Temple–Kato bounds from the top down for a particle on the 3-sphere

(a) A particle on the unit 3-sphere has H = −∇² + V with V = (1/2) cos²θ + 4 cos³θ (ħ²/2m = 1), where θ is the angle from a pole. E₀ < E₁ < … are its levels among functions of θ alone. Starting from a crude lower bound on E₂, enclose E₁ and then E₀.
(b) As in (a), with V = cos²θ + 4 cos³θ.
(c) As in (a), with V = 4 cos²θ + 4 cos³θ.

Bounds are rounded outwards (lower ones down, upper ones up), and energy variances are rounded up. Gaps and percentages come from the rounded numbers as printed.

(a) Here ∇²ψ = ψ″ + 2ψ′ cot θ, with weight sin²θ. With c = cos θ ∈ [−1, 1], V = 4c³ + c²/2.

Without V, level n is n(n + 2). Since
  V + 7/2 = 4c³ + c²/2 + 7/2 = (c + 1)[4(c − 7/16)² + 175/64] ≥ 0
min–max gives E₂ ≥ 8 − 7/2 = 9/2.

Write η for a state's mean energy and σ² for its variance. For χ = 1/3 + c − 2c²/3, (H − 3)χ = −8c⁵/3 + 11c⁴/3 + 11c³/6 − 19c²/6 + 1/3. Averaging over the normalized measure, ⟨cⁿ⁺²⟩/⟨cⁿ⟩ = (n + 1)/(n + 4) and odd moments vanish, so ⟨c²⟩ = 1/4, ⟨c⁴⟩ = 1/8, ⟨c⁶⟩ = 5/64, ⟨c⁸⟩ = 7/128 and ⟨c¹⁰⟩ = 21/512. Then
  ‖χ‖² = ⟨4c⁴/9 − 4c³/3 + 5c²/9 + 2c/3 + 1/9⟩ = 1/18 + 5/36 + 1/9 = 11/36
  (χ, (H − 3)χ) = ⟨16c⁷/9 − 46c⁶/9 + 14c⁵/9 + 31c⁴/6 − 23c³/9 − 23c²/18 + c/3 + 1/9⟩ = −115/288 + 31/48 − 23/72 + 1/9 = 11/288
  ‖(H − 3)χ‖² = ⟨64c¹⁰/9 − 176c⁹/9 + 11c⁸/3 + 91c⁷/3 − 715c⁶/36 − 241c⁵/18 + 449c⁴/36 + 11c³/9 − 19c²/9 + 1/9⟩ = 7/24 + 77/384 − 3575/2304 + 449/288 − 19/36 + 1/9 = 191/2304
so η₁ = 3 + (11/288)/(11/36) = 25/8 and σ₁² = (191/2304)/(11/36) − (1/8)² = 45/176. As (H − E₁)(H − 9/2) ≥ 0, E₁ ≥ 25/8 − (45/176)/(9/2 − 25/8) = 2845/968 > 2.939.

Now E₁ ≥ 17/6 serves in Temple's inequality for the lowest level. For ψ = 1 − c/2, Hψ = −2c⁴ + 15c³/4 + c²/2 − 3c/2. With the same moments,
  ‖ψ‖² = ⟨c²/4 − c + 1⟩ = 1/16 + 1 = 17/16
  (ψ, Hψ) = ⟨c⁵ − 31c⁴/8 + 7c³/2 + 5c²/4 − 3c/2⟩ = −31/64 + 5/16 = −11/64
  ‖Hψ‖² = ⟨4c⁸ − 15c⁷ + 193c⁶/16 + 39c⁵/4 − 11c⁴ − 3c³/2 + 9c²/4⟩ = 7/32 + 965/1024 − 11/8 + 9/16 = 357/1024
so η = (−11/64)/(17/16) = −11/68 and σ² = (357/1024)/(17/16) − (11/68)² < 0.302. Thus E₀ ≥ −11/68 − 0.302/(17/6 + 11/68) > −0.263.

Since E₀ ≤ −11/68, also (H + 11/68)(H − E₁) ≥ 0, and χ gives Kato's E₁ ≤ 25/8 + (45/176)/(25/8 + 11/68) = 41995/13112 < 3.203.

So −0.263 ≤ E₀ ≤ −0.161, a gap of 3.1% of the zero-point energy (3.30). Numerically (uncertified) E₀ ≈ −0.1970. On the same scale the lower bound misses it by 2.0%, and the upper by 1.1%. The interval 2.939 ≤ E₁ ≤ 3.203, around the numerical 3.1087, is 8.0% of the numerical spacing.

(b) With c = cos θ ∈ [−1, 1], V = 4c³ + c².

Without V, level n is n(n + 2). Since
  V + 3 = 4c³ + c² + 3 = (c + 1)[4(c − 3/8)² + 39/16] ≥ 0
min–max gives E₂ ≥ 8 − 3 = 5.

For χ = 1/3 + c − 2c²/3, (H − 3)χ = −8c⁵/3 + 10c⁴/3 + 7c³/3 − 3c² + 1/3. Averaging over the normalized measure, ⟨cⁿ⁺²⟩/⟨cⁿ⟩ = (n + 1)/(n + 4) and odd moments vanish, so ⟨c²⟩ = 1/4, ⟨c⁴⟩ = 1/8, ⟨c⁶⟩ = 5/64, ⟨c⁸⟩ = 7/128 and ⟨c¹⁰⟩ = 21/512. Then
  ‖χ‖² = ⟨4c⁴/9 − 4c³/3 + 5c²/9 + 2c/3 + 1/9⟩ = 1/18 + 5/36 + 1/9 = 11/36
  (χ, (H − 3)χ) = ⟨16c⁷/9 − 44c⁶/9 + 8c⁵/9 + 49c⁴/9 − 20c³/9 − 11c²/9 + c/3 + 1/9⟩ = −55/144 + 49/72 − 11/36 + 1/9 = 5/48
  ‖(H − 3)χ‖² = ⟨64c¹⁰/9 − 160c⁹/9 − 4c⁸/3 + 284c⁷/9 − 131c⁶/9 − 142c⁵/9 + 101c⁴/9 + 14c³/9 − 2c² + 1/9⟩ = 7/24 − 7/96 − 655/576 + 101/72 − 1/2 + 1/9 = 55/576
so η₁ = 3 + (5/48)/(11/36) = 147/44 and σ₁² = (55/576)/(11/36) − (15/44)² = 95/484. As (H − E₁)(H − 5) ≥ 0, E₁ ≥ 147/44 − (95/484)/(5 − 147/44) = 941/292 > 3.222.

Now E₁ ≥ 16/5 serves in Temple's inequality for the lowest level. For ψ = 1 − c/2, Hψ = −2c⁴ + 7c³/2 + c² − 3c/2. With the same moments,
  ‖ψ‖² = ⟨c²/4 − c + 1⟩ = 1/16 + 1 = 17/16
  (ψ, Hψ) = ⟨c⁵ − 15c⁴/4 + 3c³ + 7c²/4 − 3c/2⟩ = −15/32 + 7/16 = −1/32
  ‖Hψ‖² = ⟨4c⁸ − 14c⁷ + 33c⁶/4 + 13c⁵ − 19c⁴/2 − 3c³ + 9c²/4⟩ = 7/32 + 165/256 − 19/16 + 9/16 = 61/256
so η = (−1/32)/(17/16) = −1/34 and σ² = (61/256)/(17/16) − (1/34)² = 1033/4624. Thus E₀ ≥ −1/34 − (1033/4624)/(16/5 + 1/34) = −433/4392 > −0.099.

Since E₀ ≤ −1/34, also (H + 1/34)(H − E₁) ≥ 0, and χ gives Kato's E₁ ≤ 147/44 + (95/484)/(147/44 + 1/34) = 34277/10084 < 3.400.

So −0.099 ≤ E₀ ≤ −0.029, a gap of 2.4% of the zero-point energy (2.95). Numerically (uncertified) E₀ ≈ −0.0506. On the same scale the lower bound misses it by 1.6%, and the upper by 0.73%. The interval 3.222 ≤ E₁ ≤ 3.400, around the numerical 3.3324, is 5.3% of the numerical spacing.

(c) With c = cos θ ∈ [−1, 1], V = 4c³ + 4c².

Without V, level n is n(n + 2). Since
  V = 4c³ + 4c² = 4c²(c + 1) ≥ 0
min–max gives E₂ ≥ 8.

For χ = 1/4 + c − 3c²/4, (H − 5)χ = −3c⁵ + c⁴ + 5c³ − 5c²/4 − 2c + 1/4. Averaging over the normalized measure, ⟨cⁿ⁺²⟩/⟨cⁿ⟩ = (n + 1)/(n + 4) and odd moments vanish, so ⟨c²⟩ = 1/4, ⟨c⁴⟩ = 1/8, ⟨c⁶⟩ = 5/64, ⟨c⁸⟩ = 7/128 and ⟨c¹⁰⟩ = 21/512. Then
  ‖χ‖² = ⟨9c⁴/16 − 3c³/2 + 5c²/8 + c/2 + 1/16⟩ = 9/128 + 5/32 + 1/16 = 37/128
  (χ, (H − 5)χ) = ⟨9c⁷/4 − 15c⁶/4 − 7c⁵/2 + 99c⁴/16 + 3c³/2 − 5c²/2 − c/4 + 1/16⟩ = −75/256 + 99/128 − 5/8 + 1/16 = −21/256
  ‖(H − 5)χ‖² = ⟨9c¹⁰ − 6c⁹ − 29c⁸ + 35c⁷/2 + 69c⁶/2 − 18c⁵ − 287c⁴/16 + 15c³/2 + 27c²/8 − c + 1/16⟩ = 189/512 − 203/128 + 345/128 − 287/128 + 27/32 + 1/16 = 73/512
so η₁ = 5 + (−21/256)/(37/128) = 349/74 and σ₁² = (73/512)/(37/128) − (21/74)² = 565/1369. As (H − E₁)(H − 8) ≥ 0, E₁ ≥ 349/74 − (565/1369)/(8 − 349/74) = 2231/486 > 4.5905.

Now E₁ ≥ 9/2 serves in Temple's inequality for the lowest level. For ψ = 1 − c/2 − c²/4, (H − 1)ψ = −c⁵ − 3c⁴ + 2c³ + 9c²/4 − c − 1/2. With the same moments,
  ‖ψ‖² = ⟨c⁴/16 + c³/4 − c²/4 − c + 1⟩ = 1/128 − 1/16 + 1 = 121/128
  (ψ, (H − 1)ψ) = ⟨c⁷/4 + 5c⁶/4 − 73c⁴/16 + 9c³/8 + 23c²/8 − 3c/4 − 1/2⟩ = 25/256 − 73/128 + 23/32 − 1/2 = −65/256
  ‖(H − 1)ψ‖² = ⟨c¹⁰ + 6c⁹ + 5c⁸ − 33c⁷/2 − 15c⁶/2 + 16c⁵ + 65c⁴/16 − 13c³/2 − 5c²/4 + c + 1/4⟩ = 21/512 + 35/128 − 75/128 + 65/128 − 5/16 + 1/4 = 89/512
so η = 1 + (−65/256)/(121/128) = 177/242 and σ² = (89/512)/(121/128) − (65/242)² < 0.112. Thus E₀ ≥ 177/242 − 0.112/(9/2 − 177/242) > 0.7016.

Since E₀ ≤ 177/242, also (H − 177/242)(H − E₁) ≥ 0, and χ gives Kato's E₁ ≤ 349/74 + (565/1369)/(349/74 − 177/242) = 17197/3568 < 4.8198.

So 0.7016 ≤ E₀ ≤ 0.7315, a gap of 4.2% of the zero-point energy. Numerically (uncertified) E₀ ≈ 0.71483. On the same scale the lower bound misses it by 1.9%, and the upper by 2.3%. The interval 4.5905 ≤ E₁ ≤ 4.8198, around the numerical 4.67668, is 5.8% of the numerical spacing.